A lower bound worked in full for NaPH, (3e, 4o)

The model geometry is Cs, with these bond lengths in Å: Na–P 2.66; P–H 1.44. Angle: H–P–Na 90°. H is the Coulomb Hamiltonian of 3 electrons in the 4 natural orbitals of a ²A″ CASSCF/cc-pVDZ solution, with 12 inner orbitals (10 a′, 2 a″) kept full.

Orbitals (Cs labels; main atomic weights; outer means beyond the valence shells):
1 (a′): on P; P 3p 66%, P 3s 25%
2 (a″): P 3pπ
3 (a′): partly outer
4 (a″): outer P d

With E_pq = Σ_σ a†_pσ a_qσ, and leaving out the constant energy of the nuclei and inner orbitals, H = Σ h_pq E_pq + ½ Σ (pq|rs)(E_pq E_rs − δ_qr E_ps). The integrals below, rounded to whole millihartrees (mEh), define this finite model, whose lower bounds say nothing about the continuum. Those not related to them by permutation symmetry are zero.
h₁₁ = −1063, h₂₂ = −946, h₃₃ = −520, h₄₄ = −453, h₁₃ = −165, h₂₄ = 121
(11|11) = 421, (22|22) = 390, (33|33) = 361, (44|44) = 385, (11|22) = 348, (11|33) = 376, (11|44) = 377, (22|33) = 323, (22|44) = 366, (33|44) = 343
(12|12) = 35, (13|13) = 94, (14|14) = 64, (23|23) = 19, (24|24) = 65, (34|34) = 19
(11|13) = 115, (11|24) = −80, (12|14) = −40, (12|23) = −9, (12|34) = −15, (13|22) = 45, (13|24) = −52, (13|33) = 92, (13|44) = 72, (14|23) = 5, (14|34) = 20, (22|24) = −39, (23|34) = −2, (24|33) = −50, (24|44) = −55

Enclose its lowest doublet energy E by a trial state and a certificate short enough to check.

Energy bounds are rounded outwards (lower ones down, upper ones up), and floors on eigenvalues and the certificate's constant are rounded down. Gaps come from the printed energies.

The determinant Φ with occupations |2100⟩ has E₀ = 2h₁₁ + h₂₂ + (11|11) + 2(11|22) − (12|12) = −1990. These orthogonal functions have its spin:
E₃₁²Φ/2, with coupling to Φ (13|13) = 94, lies −2h₁₁ + 2h₃₃ − (11|11) + (33|33) − 2(11|22) + 2(22|33) + (12|12) − (23|23) = 992 above it
E₃₁E₄₂Φ, with squared norm 2 and coupling to Φ 2(13|24) − (14|23) = −109
E₄₁²Φ/2, with coupling to Φ (14|14) = 64
E₂₁E₄₁Φ, with coupling to Φ (12|14) = −40
On Φ and these, H − E₀ has the lower triangle [0; 94, 992; −109, −89, 2205; 64, 19, 10, 1190; −40, −2, 18, 27, 702]. The coefficients 1, −0.09, 0.04, −0.05, 0.06 give E ≤ −1990 − 19.0568/1.0174 ≤ −2008.73. Full CI, which is numerically exact, gives E ≤ −2008.984, so the correlation energy E₀ − E is 18.984 mEh.

On 3 electrons, H is a sum over pairs of K = (h + h′)/2 + v, where h and h′ act on the pair's two electrons and v is their repulsion. A doublet has on average 1.5 singlet and 1.5 triplet pairs. Each costs at least K's lowest eigenvalue for its spin (the D condition). The normalized pair 11 has 2×(−1063)/2 + 421 = −642.0, and 12 has (−1063 − 946)/2 + 348 ± 35. Here are K's blocks, as rounded lower triangles, each with a floor on its eigenvalues that was proved by exact elimination.
Singlet 11, 13, 22, 24, 33, 44: [−642.0; 46.0, −321.5; 35.0, −12.7, −556.0; −56.6, −10.0, 30.4, −268.5; 94.0, 13.4, 19.0, −2.8, −159.0; 64.0, 28.3, 65.0, 7.8, 19.0, −68.0] ≥ −685.0
Singlet 12, 14, 23, 34: [−621.5; −59.5, −317.0; −46.5, −67.0, −391.0; −47.0, 9.5, 8.5, −124.5] ≥ −649.6
Triplet 12, 14, 23, 34: [−691.5; 20.5, −445.0; 28.5, 37.0, −429.0; −57.0, −30.5, −12.5, −162.5] ≥ −701.0
Triplet 13, 24: [−509.5; −20.0, −398.5] ≥ −513.0
So E ≥ −1.5×685.0 − 1.5×701.0 = −2079.0, a gap of 369% of the correlation energy.

Holes give the Q condition. The full shell has the Fock elements F₁₁ = −1063 + 421 + 2×348 − 35 + 2×376 − 94 + 2×377 − 64 = 1367, F₂₂ = −946 + 390 + 2×348 − 35 + 2×323 − 19 + 2×366 − 65 = 1399, F₃₃ = −520 + 361 + 2×376 − 94 + 2×323 − 19 + 2×343 − 19 = 1793, F₄₄ = −453 + 385 + 2×377 − 64 + 2×366 − 65 + 2×343 − 19 = 1956, F₁₃ = 265 and F₂₄ = −191, and the energy tr(h + F) = 3533. Its 5 holes have −F for h and the same repulsion, and form 4 singlet and 6 triplet pairs.
Singlet 11, 13, 22, 24, 33, 44: [−262.5; 68.9, −320.0; 35.0, −12.7, −309.5; −56.6, −10.0, 12.4, −407.8; 94.0, 36.4, 19.0, −2.8, −535.5; 64.0, 28.3, 65.0, −10.3, 19.0, −593.0] ≥ −617.4
Singlet 12, 14, 23, 34: [−308.5; −72.3, −389.8; −30.3, −67.0, −456.0; −47.0, 25.8, −4.3, −575.3] ≥ −584.5
Triplet 12, 14, 23, 34: [−378.5; 7.8, −517.8; 12.3, 37.0, −494.0; −57.0, −14.3, 0.3, −613.3] ≥ −628.2
Triplet 13, 24: [−508.0; −20.0, −537.8] ≥ −547.9
So E ≥ 3533 − 4×617.4 − 6×628.2 = −2705.8, a gap of 3671%.

Subtracting squares first does better. Let γ_pq = ⟨E_pq⟩ and Γ_pq,rs = Σ_στ ⟨a†_pσ a†_qτ a_sτ a_rσ⟩ = Γ_qp,sr = Γ_rs,pq in a real state, so that ⟨H⟩ = Σ h_pq γ_pq + ½ Σ (pr|qs) Γ_pq,rs. ‖B‖² is ⟨B†B⟩ summed over any spin components, P†_pq = a†_p↑a†_q↓ + a†_q↑a†_p↓ (one term if p = q), and σ_pq = a†_p σ a_q with Pauli's matrices.
s₁ = ‖σ₁₃ − 0.39σ₁₁ − 0.09σ₃₁ + 0.04σ₂₂‖² = 0.4806γ₁₁ + 0.0048γ₂₂ + 3γ₃₃ − 2.34γ₁₃ − 0.4563Γ₁₁,₁₁ + 0.0312Γ₁₂,₁₂ + 0.0624Γ₁₂,₂₁ − 2.0162Γ₁₃,₁₃ − 1.0081Γ₁₃,₃₁ − 0.0048Γ₂₂,₂₂ + 2.1294Γ₁₁,₁₃ + 0.54Γ₁₁,₃₃ − 0.1456Γ₁₂,₂₃ − 0.0728Γ₁₂,₃₂
s₂ = ‖P†₁₁ + 0.97P†₂₂ + 0.09P†₃₃ − 0.06P†₂₄‖² = 1.9562 − γ₁₁ − 0.9445γ₂₂ − 0.0081γ₃₃ − 0.0036γ₄₄ + 0.1164γ₂₄ + 0.5Γ₁₁,₁₁ + 0.47045Γ₂₂,₂₂ + 0.0036Γ₂₄,₂₄ + 0.0036Γ₂₄,₄₂ + 0.00405Γ₃₃,₃₃ + 0.97Γ₁₁,₂₂ − 0.12Γ₁₁,₂₄ + 0.09Γ₁₁,₃₃ − 0.1164Γ₂₂,₂₄ + 0.0873Γ₂₂,₃₃ − 0.0108Γ₂₄,₃₃
s₃ = ‖E₁₄ − 0.52E₁₂ + 0.08E₃₂ + 0.08E₄₁‖² = 0.0064γ₁₁ + 0.2768γ₂₂ + γ₄₄ − 1.04γ₂₄ + 0.2704Γ₁₂,₂₁ + 1.0064Γ₁₄,₄₁ + 0.0064Γ₂₃,₃₂ − 0.0832Γ₁₁,₂₄ + 0.16Γ₁₁,₄₄ − 0.0832Γ₁₂,₂₃ − 1.04Γ₁₂,₄₁ + 0.16Γ₁₂,₄₃ + 0.0128Γ₁₃,₄₂
s₄ = ‖E₁₃ − 0.44E₂₄ − 0.12E₄₂ + 0.11E₃₁‖² = 0.0121γ₁₁ + 0.0144γ₂₂ + γ₃₃ + 0.1936γ₄₄ + 1.0121Γ₁₃,₃₁ + 0.208Γ₂₄,₄₂ + 0.22Γ₁₁,₃₃ − 0.3368Γ₁₂,₃₄ − 0.9064Γ₁₄,₃₂ + 0.1056Γ₂₂,₄₄
s₅ = ‖σ₁₄ + 0.07σ₂₁ − 0.07σ₄₁ + 0.06σ₃₂‖² = 0.0294γ₁₁ + 0.0108γ₂₂ + 3γ₄₄ − 0.0098Γ₁₂,₁₂ − 0.0049Γ₁₂,₂₁ − 2.0098Γ₁₄,₁₄ − 1.0049Γ₁₄,₄₁ − 0.0072Γ₂₃,₂₃ − 0.0036Γ₂₃,₃₂ − 0.42Γ₁₁,₂₄ + 0.42Γ₁₁,₄₄ + 0.0196Γ₁₂,₁₄ − 0.24Γ₁₂,₃₄ + 0.0098Γ₁₂,₄₁ − 0.12Γ₁₂,₄₃ − 0.0252Γ₁₃,₂₂ + 0.0168Γ₁₃,₂₄ + 0.0084Γ₁₃,₄₂
s₆ = ‖E₁₄ − 0.08E₂₁ + 0.07E₄₁ + 0.05E₃₂‖² = 0.0113γ₁₁ + 0.0025γ₂₂ + γ₄₄ + 0.0064Γ₁₂,₂₁ + 1.0049Γ₁₄,₄₁ + 0.0025Γ₂₃,₃₂ − 0.16Γ₁₁,₂₄ + 0.14Γ₁₁,₄₄ − 0.0112Γ₁₂,₄₁ + 0.1Γ₁₂,₄₃ − 0.008Γ₁₃,₂₂ + 0.007Γ₁₃,₄₂
s₇ = ‖P†₁₁ + 0.28P†₁₃ + 0.09P†₃₃ − 0.07P†₂₄‖² = 1.1747 − 1.0784γ₁₁ − 0.0049γ₂₂ − 0.0865γ₃₃ − 0.0049γ₄₄ − 0.6104γ₁₃ + 0.5Γ₁₁,₁₁ + 0.0784Γ₁₃,₁₃ + 0.0784Γ₁₃,₃₁ + 0.0049Γ₂₄,₂₄ + 0.0049Γ₂₄,₄₂ + 0.00405Γ₃₃,₃₃ + 0.56Γ₁₁,₁₃ − 0.14Γ₁₁,₂₄ + 0.09Γ₁₁,₃₃ − 0.0392Γ₁₃,₂₄ + 0.0504Γ₁₃,₃₃ − 0.0392Γ₁₃,₄₂ − 0.0126Γ₂₄,₃₃
s₈ = ‖P†₁₂ − 0.41P†₁₄ − 0.06P†₂₃‖² = 2.3434 − 1.1681γ₁₁ − 1.0036γ₂₂ − 0.0036γ₃₃ − 0.1681γ₄₄ + 0.12γ₁₃ + 0.82γ₂₄ + Γ₁₂,₁₂ + Γ₁₂,₂₁ + 0.1681Γ₁₄,₁₄ + 0.1681Γ₁₄,₄₁ + 0.0036Γ₂₃,₂₃ + 0.0036Γ₂₃,₃₂ − 0.82Γ₁₂,₁₄ − 0.12Γ₁₂,₂₃ − 0.12Γ₁₂,₃₂ − 0.82Γ₁₂,₄₁ + 0.0492Γ₁₄,₂₃ + 0.0492Γ₁₄,₃₂
s₉ = ‖E₃₄ − 0.81E₄₃ + 0.69E₂₃ − 0.55E₁₂‖² = 0.3025γ₂₂ + 1.1322γ₃₃ + γ₄₄ + 0.3025Γ₁₂,₂₁ + 0.4761Γ₂₃,₃₂ + 1.6561Γ₃₄,₄₃ − 0.759Γ₁₃,₂₂ + 0.891Γ₁₃,₂₄ − 1.1Γ₁₄,₂₃ − 1.1178Γ₂₃,₃₄ + 1.38Γ₂₄,₃₃ − 1.62Γ₃₃,₄₄

In ⟨H⟩ − 31.3s₁ − 35s₂ − 54s₃ − 228.2s₄ − 74.6s₅ − 123s₆ − 89s₇ − 20.8s₈ − 20s₉, these coefficients change:
constant: −1.9562×35 − 1.1747×89 − 2.3434×20.8 ≥ −221.76
γ₁₁: −1063 − 0.4806×31.3 + 35 − 0.0064×54 − 0.0121×228.2 − 0.0294×74.6 − 0.0113×123 + 1.0784×89 + 1.1681×20.8 ≈ −929.46
γ₂₂: −946 − 0.0048×31.3 + 0.9445×35 − 0.2768×54 − 0.0144×228.2 − 0.0108×74.6 − 0.0025×123 + 0.0049×89 + 1.0036×20.8 − 0.3025×20 ≈ −917.18
γ₃₃: −520 − 3×31.3 + 0.0081×35 − 228.2 + 0.0865×89 + 0.0036×20.8 − 1.1322×20 ≈ −856.69
γ₄₄: −453 + 0.0036×35 − 54 − 0.1936×228.2 − 3×74.6 − 123 + 0.0049×89 + 0.1681×20.8 − 20 ≈ −913.92
γ₁₃: −330 + 2.34×31.3 + 0.6104×89 − 0.12×20.8 ≈ −204.93
γ₂₄: 242 − 0.1164×35 + 1.04×54 − 0.82×20.8 = 277.03
Γ₁₁,₁₁: 210.5 + 0.4563×31.3 − 0.5×35 − 0.5×89 ≈ 162.78
Γ₁₂,₁₂: 348 − 0.0312×31.3 + 0.0098×74.6 − 20.8 ≈ 326.95
Γ₁₂,₂₁: 35 − 0.0624×31.3 − 0.2704×54 + 0.0049×74.6 − 0.0064×123 − 20.8 − 0.3025×20 ≈ −8.83
Γ₁₃,₁₃: 376 + 2.0162×31.3 − 0.0784×89 ≈ 432.13
Γ₁₃,₃₁: 94 + 1.0081×31.3 − 1.0121×228.2 − 0.0784×89 ≈ −112.39
Γ₁₄,₁₄: 377 + 2.0098×74.6 − 0.1681×20.8 ≈ 523.43
Γ₁₄,₄₁: 64 − 1.0064×54 + 1.0049×74.6 − 1.0049×123 − 0.1681×20.8 ≈ −42.48
Γ₂₂,₂₂: 195 + 0.0048×31.3 − 0.47045×35 ≈ 178.68
Γ₂₃,₂₃: 323 + 0.0072×74.6 − 0.0036×20.8 ≈ 323.46
Γ₂₃,₃₂: 19 − 0.0064×54 + 0.0036×74.6 − 0.0025×123 − 0.0036×20.8 − 0.4761×20 ≈ 9.02
Γ₂₄,₂₄: 366 − 0.0036×35 − 0.0049×89 ≈ 365.44
Γ₂₄,₄₂: 65 − 0.0036×35 − 0.208×228.2 − 0.0049×89 ≈ 16.97
Γ₃₃,₃₃: 180.5 − 0.00405×35 − 0.00405×89 ≈ 180
Γ₃₄,₄₃: 19 − 1.6561×20 ≈ −14.12
Γ₁₁,₁₃: 230 − 2.1294×31.3 − 0.56×89 ≈ 113.51
Γ₁₁,₂₂: 35 − 0.97×35 = 1.05
Γ₁₁,₂₄: −80 + 0.12×35 + 0.0832×54 + 0.42×74.6 + 0.16×123 + 0.14×89 ≈ −7.84
Γ₁₁,₃₃: 94 − 0.54×31.3 − 0.09×35 − 0.22×228.2 − 0.09×89 ≈ 15.73
Γ₁₁,₄₄: 64 − 0.16×54 − 0.42×74.6 − 0.14×123 ≈ 6.81
Γ₁₂,₁₄: −160 − 0.0196×74.6 + 0.82×20.8 ≈ −144.41
Γ₁₂,₂₃: −18 + 0.1456×31.3 + 0.0832×54 + 0.12×20.8 ≈ −6.45
Γ₁₂,₃₂: 90 + 0.0728×31.3 + 0.12×20.8 ≈ 94.77
Γ₁₂,₃₄: −104 + 0.3368×228.2 + 0.24×74.6 ≈ −9.24
Γ₁₂,₄₁: −80 + 1.04×54 − 0.0098×74.6 + 0.0112×123 + 0.82×20.8 ≈ −6.14
Γ₁₂,₄₃: 10 − 0.16×54 + 0.12×74.6 − 0.1×123 ≈ −1.99
Γ₁₃,₂₂: −18 + 0.0252×74.6 + 0.008×123 + 0.759×20 ≈ 0.04
Γ₁₃,₂₄: −30 − 0.0168×74.6 + 0.0392×89 − 0.891×20 ≈ −45.58
Γ₁₃,₃₃: 184 − 0.0504×89 ≈ 179.51
Γ₁₃,₄₂: 10 − 0.0128×54 − 0.0084×74.6 − 0.007×123 + 0.0392×89 ≈ 11.31
Γ₁₄,₂₃: −30 − 0.0492×20.8 + 1.1×20 ≈ −9.02
Γ₁₄,₃₂: −104 + 0.9064×228.2 − 0.0492×20.8 ≈ 101.82
Γ₂₂,₂₄: −78 + 0.1164×35 ≈ −73.93
Γ₂₂,₃₃: 19 − 0.0873×35 ≈ 15.94
Γ₂₂,₄₄: 65 − 0.1056×228.2 ≈ 40.9
Γ₂₃,₃₄: −4 + 1.1178×20 ≈ 18.36
Γ₂₄,₃₃: −4 + 0.0108×35 + 0.0126×89 − 1.38×20 ≈ −30.1
Γ₃₃,₄₄: 19 + 1.62×20 = 51.4
Sharing each, unrounded, among its equal moments gives new integrals, and a new K.
Singlet 11, 13, 22, 24, 33, 44: [−603.89; 7.81, −573.33; 1.05, 0.03, −559.81; −5.54, −17.14, 45.67, −533.14; 15.73, 54.48, 15.94, −21.28, −496.69; 6.81, 28.28, 40.90, 20.16, 51.40, −528.92] ≥ −606.28
Singlet 12, 14, 23, 34: [−605.19; −6.01, −440.73; −7.07, 46.40, −554.45; −5.61, 40.77, 28.44, −556.43] ≥ −606.26
Triplet 12, 14, 23, 34: [−587.54; 0.12, −355.78; 0.62, −55.42, −572.49; −3.63, 0.77, −10.08, −528.18] ≥ −587.77
Triplet 13, 24: [−348.56; −28.45, −567.08] ≥ −570.73
So E ≥ −221.76 − 1.5×606.28 − 1.5×587.77 ≥ −2012.84, a gap of 20%, and with the short trial state −2012.84 ≤ E ≤ −2008.73.

What each square buys, with the weights optimized afresh each time:
square | E ≥ with those up to it | E ≥ with all but it
s₁ | −2051.0 | −2016.4
s₂ | −2044.5 | −2028.3
s₃ | −2032.9 | −2017.2
s₄ | −2022.6 | −2028.8
s₅ | −2016.4 | −2016.2
s₆ | −2015.0 | −2014.8
s₇ | −2014.4 | −2015.0
s₈ | −2013.4 | −2014.0
s₉ | −2012.8 | −2013.4

A semidefinite program over all squares of aa, a†a† and a†a (DQG) certifies −2010.336 (a gap of 7.1%, in 0.06 s). Adding T1 and T2′, the sums of two squares of cubic operators whose three-electron terms cancel, gives −2008.987 (a gap of 0.016%, in 0.2 s).